Bazley against Temple for masses 3/2, 1 and 20 and charges −3/4, −1 and 4

In the 3D continuum (ħ = 1), three particles with masses 3/2, 1 and 20 and charges −3/4, −1 and 4 have
H = p₁²/3 + p₂²/2 + p₃²/40 + 3/(4r₁₂) − 3/r₁₃ − 4/r₂₃.
E is the bottom of the spectrum at zero total momentum.

Final and intermediate bounds are rounded outwards (lower ones down, upper ones up), with the masses around a fixed centre rounded up. Gaps come from the printed bounds.

1. Bazley's projection. Since p₃² = (p₁ + p₂)² = p₁²/10 − p₂²/9 + (10/9)(0.9p₁ + p₂)², the kinetic energy is at least that of masses 1.49 and 1.01 around a fixed centre. Without 3/(4r₁₂) the ground state is exp(−4.47r₁₃ − 4.04r₂₃), at −6.705 − 8.08 = −14.785, and the next level is 5.02875 higher. That alone gives E ≥ −14.785. The bare ground state has ⟨r₁₂⟩ = 3/8.94 + 3/8.08 − (3·4.47² + 7·4.47·4.04 + 3·4.04²)/(2·8.51³) ≤ 0.5160, so by Cauchy–Schwarz 3/(4r₁₂) is at least (3/4)/0.5160 times its projector. That lifts this one state and leaves the next level where it is.
E ≥ −14.785 + min((3/4)/0.5160, 5.02875) ≥ −13.332. It also shows that H's second level is at least −9.757.

2. Unscreened exponents. For ψ = exp(−4.19r₁₃ − 3.81r₂₃),
Hψ/ψ = −8347133/600000 + 17/(6000r₁₃) + 0.0005/r₂₃ + 3/(4r₁₂) − 0.798195·cos θ, with θ the angle at 3.
1/r₁₃ has mean and standard deviation 4.19, and 1/r₂₃ has 3.81; cos θ has mean 0 and variance 1/3. These are independent. Particle 2's cloud has the potential 1/r − (3.81 + 1/r)e^(−7.62r), and ⟨1/r₁₂²⟩ = ∫k dk/((1 + k²/70.2244)(1 + k²/58.0644))².
⟨1/r₁₂⟩ = 4.19·3.81·(4.19² + 3·4.19·3.81 + 3.81²)/8³ ≈ 2.493234
⟨1/r₁₂²⟩ = 2·15.9639²·32.0722/3.04² − 8·15.9639⁴·ln(4.19/3.81)/3.04³ ≈ 10.61379, so Var(1/r₁₂) ≈ 4.3976
⟨1/(r₁₂r₁₃)⟩ = 4.19²·3.81·11.81/8² ≈ 12.34306, so their covariance is about 1.8964
⟨1/(r₁₂r₂₃)⟩ = 3.81²·4.19·12.19/8² ≈ 11.58478, so their covariance is about 2.0856
⟨cos θ/r₁₂⟩ = 15.9639²/8³ ≈ 0.49775
H's mean is −8347133/600000 + (17/6000)·4.19 + 0.0005·3.81 + (3/4)·2.493234, between −12.029 and −12.028, so E ≤ −12.028. Its variance, about ((17/6000)·4.19)² + (0.0005·3.81)² + 0.798195²/3 + (9/16)·4.3976 + 0.00425·1.8964 + 0.00075·2.0856 − 1.1972925·0.49775, is at most 2.100.
Temple's inequality, mean − variance/(second level − mean), gives E ≥ −12.029 − 2.100/(12.028 − 9.757) ≥ −12.954.

3. Screened exponents. For ψ = exp(−3.9r₁₃ − 3.6r₂₃),
Hψ/ψ = −12.25425 − 0.205/r₁₃ − 0.22/r₂₃ + 3/(4r₁₂) − 0.702·cos θ.
1/r₁₃ has mean and standard deviation 3.9, and 1/r₂₃ has 3.6.
⟨1/r₁₂⟩ = 3.9·3.6·(3.9² + 3·3.9·3.6 + 3.6²)/7.5³ ≈ 2.33925
⟨1/r₁₂²⟩ = 2·14.04²·28.17/2.25² − 8·14.04⁴·ln(3.9/3.6)/2.25³ ≈ 9.34203, so Var(1/r₁₂) ≈ 3.8699
⟨1/(r₁₂r₁₃)⟩ = 3.9²·3.6·11.1/7.5² ≈ 10.8052, so their covariance is about 1.6821
⟨1/(r₁₂r₂₃)⟩ = 3.6²·3.9·11.4/7.5² ≈ 10.2436, so their covariance is about 1.8223
⟨cos θ/r₁₂⟩ = 14.04²/7.5³ ≈ 0.46725
H's mean is −12.25425 − 0.205·3.9 − 0.22·3.6 + (3/4)·2.33925, between −12.092 and −12.091, so E ≤ −12.091. Its variance, about (0.205·3.9)² + (0.22·3.6)² + 0.702²/3 + (9/16)·3.8699 − 0.3075·1.6821 − 0.33·1.8223 − 1.053·0.46725, is at most 1.997.
Temple's inequality gives E ≥ −12.092 − 1.997/(12.091 − 9.757) ≥ −12.948.

4. Retuned exponents, aimed at Temple's bound. For ψ = exp(−4.06r₁₃ − 3.7r₂₃),
Hψ/ψ = −1964081/150000 − 271/(3000r₁₃) − 0.115/r₂₃ + 3/(4r₁₂) − 0.7511·cos θ.
1/r₁₃ has mean and standard deviation 4.06, and 1/r₂₃ has 3.7.
⟨1/r₁₂⟩ = 4.06·3.7·(4.06² + 3·4.06·3.7 + 3.7²)/7.76³ ≈ 2.418739
⟨1/r₁₂²⟩ = 2·15.022²·30.1736/2.7936² − 8·15.022⁴·ln(4.06/3.7)/2.7936³ ≈ 9.988810, so Var(1/r₁₂) ≈ 4.1385
⟨1/(r₁₂r₁₃)⟩ = 4.06²·3.7·11.46/7.76² ≈ 11.60687, so their covariance is about 1.7868
⟨1/(r₁₂r₂₃)⟩ = 3.7²·4.06·11.82/7.76² ≈ 10.90997, so their covariance is about 1.9606
⟨cos θ/r₁₂⟩ = 15.022²/7.76³ ≈ 0.48291
H's mean is −1964081/150000 − (271/3000)·4.06 − 0.115·3.7 + (3/4)·2.418739, between −12.073 and −12.072, so E ≤ −12.072. Its variance, about ((271/3000)·4.06)² + (0.115·3.7)² + 0.7511²/3 + (9/16)·4.1385 − 0.1355·1.7868 − 0.1725·1.9606 − 1.12665·0.48291, is at most 1.708.
Temple's inequality gives E ≥ −12.073 − 1.708/(12.072 − 9.757) ≥ −12.811.

Result: −12.811 ≤ E ≤ −12.091. Relative to the trial state's total binding, 12.091, the gaps are 22.3% (no repulsion), 10.3% (Bazley), 7.1% (Temple, unscreened exponents), 7.1% (Temple, screened exponents) and 6.0% (Temple, retuned exponents). A large basis gives −12.118 (uncertified), 0.693 above the lower bound and 0.027 below the upper. By Eckart's inequality, the ground state's weight in exp(−3.9r₁₃ − 3.6r₂₃) is at least (12.091 − 9.757)/(12.811 − 9.757) ≥ 0.76.

Second case. Three particles with masses 3/2, 1 and 20 and charges −3/2, −1 and 4 have
H = p₁²/3 + p₂²/2 + p₃²/40 + 3/(2r₁₂) − 6/r₁₃ − 4/r₂₃.

1. Bazley's projection. Since p₃² = (p₁ + p₂)² = 0.6p₁² − 3p₂²/2 + (5/2)(0.4p₁ + p₂)², the kinetic energy is at least that of masses 1.44 and 1.09 around a fixed centre. Without 3/(2r₁₂) the ground state is exp(−8.64r₁₃ − 4.36r₂₃), at −25.92 − 8.72 = −34.64, and the next level is 6.54 higher. That alone gives E ≥ −34.64. The bare ground state has ⟨r₁₂⟩ = 3/17.28 + 3/8.72 − (3·8.64² + 7·8.64·4.36 + 3·4.36²)/(2·13³) ≤ 0.3937, so by Cauchy–Schwarz 3/(2r₁₂) is at least (3/2)/0.3937 times its projector.
E ≥ −34.64 + min((3/2)/0.3937, 6.54) ≥ −30.830. It also shows that H's second level is at least −28.1.

2. Screened exponents. For ψ = exp(−8.3r₁₃ − 2.8r₂₃),
Hψ/ψ = −345619/12000 − 31/(600r₁₃) − 1.06/r₂₃ + 3/(2r₁₂) − 1.162·cos θ, with θ the angle at 3.
1/r₁₃ has mean and standard deviation 8.3, and 1/r₂₃ has 2.8; cos θ has mean 0 and variance 1/3. These are independent. Particle 2's cloud has the potential 1/r − (2.8 + 1/r)e^(−5.6r), and ⟨1/r₁₂²⟩ = ∫k dk/((1 + k²/275.56)(1 + k²/31.36))².
⟨1/r₁₂⟩ = 8.3·2.8·(8.3² + 3·8.3·2.8 + 2.8²)/11.1³ ≈ 2.488608
⟨1/r₁₂²⟩ = 2·23.24²·76.73/61.05² − 8·23.24⁴·ln(8.3/2.8)/61.05³ ≈ 11.09349, so Var(1/r₁₂) ≈ 4.9003
⟨1/(r₁₂r₁₃)⟩ = 8.3²·2.8·13.9/11.1² ≈ 21.76121, so their covariance is about 1.1058
⟨1/(r₁₂r₂₃)⟩ = 2.8²·8.3·19.4/11.1² ≈ 10.24590, so their covariance is about 3.2778
⟨cos θ/r₁₂⟩ = 23.24²/11.1³ ≈ 0.39491
H's mean is −345619/12000 − (31/600)·8.3 − 1.06·2.8 + (3/2)·2.488608, between −28.466 and −28.465, so E ≤ −28.465. Its variance, about ((31/600)·8.3)² + (1.06·2.8)² + 1.162²/3 + (9/4)·4.9003 − 0.155·1.1058 − 3.18·3.2778 − 3.486·0.39491, is at most 8.498.
Temple's inequality, mean − variance/(second level − mean), gives E ≥ −28.466 − 8.498/(28.465 − 28.1) ≥ −51.749.

Result: −30.830 ≤ E ≤ −28.465. Relative to the trial state's total binding, 28.465, the gaps are 21.7% (no repulsion), 8.3% (Bazley) and 81.8% (Temple, screened exponents). A large basis gives −28.519 (uncertified). By Eckart's inequality, the ground state's weight in exp(−8.3r₁₃ − 2.8r₂₃) is at least (28.465 − 28.1)/(30.830 − 28.1) ≥ 0.13.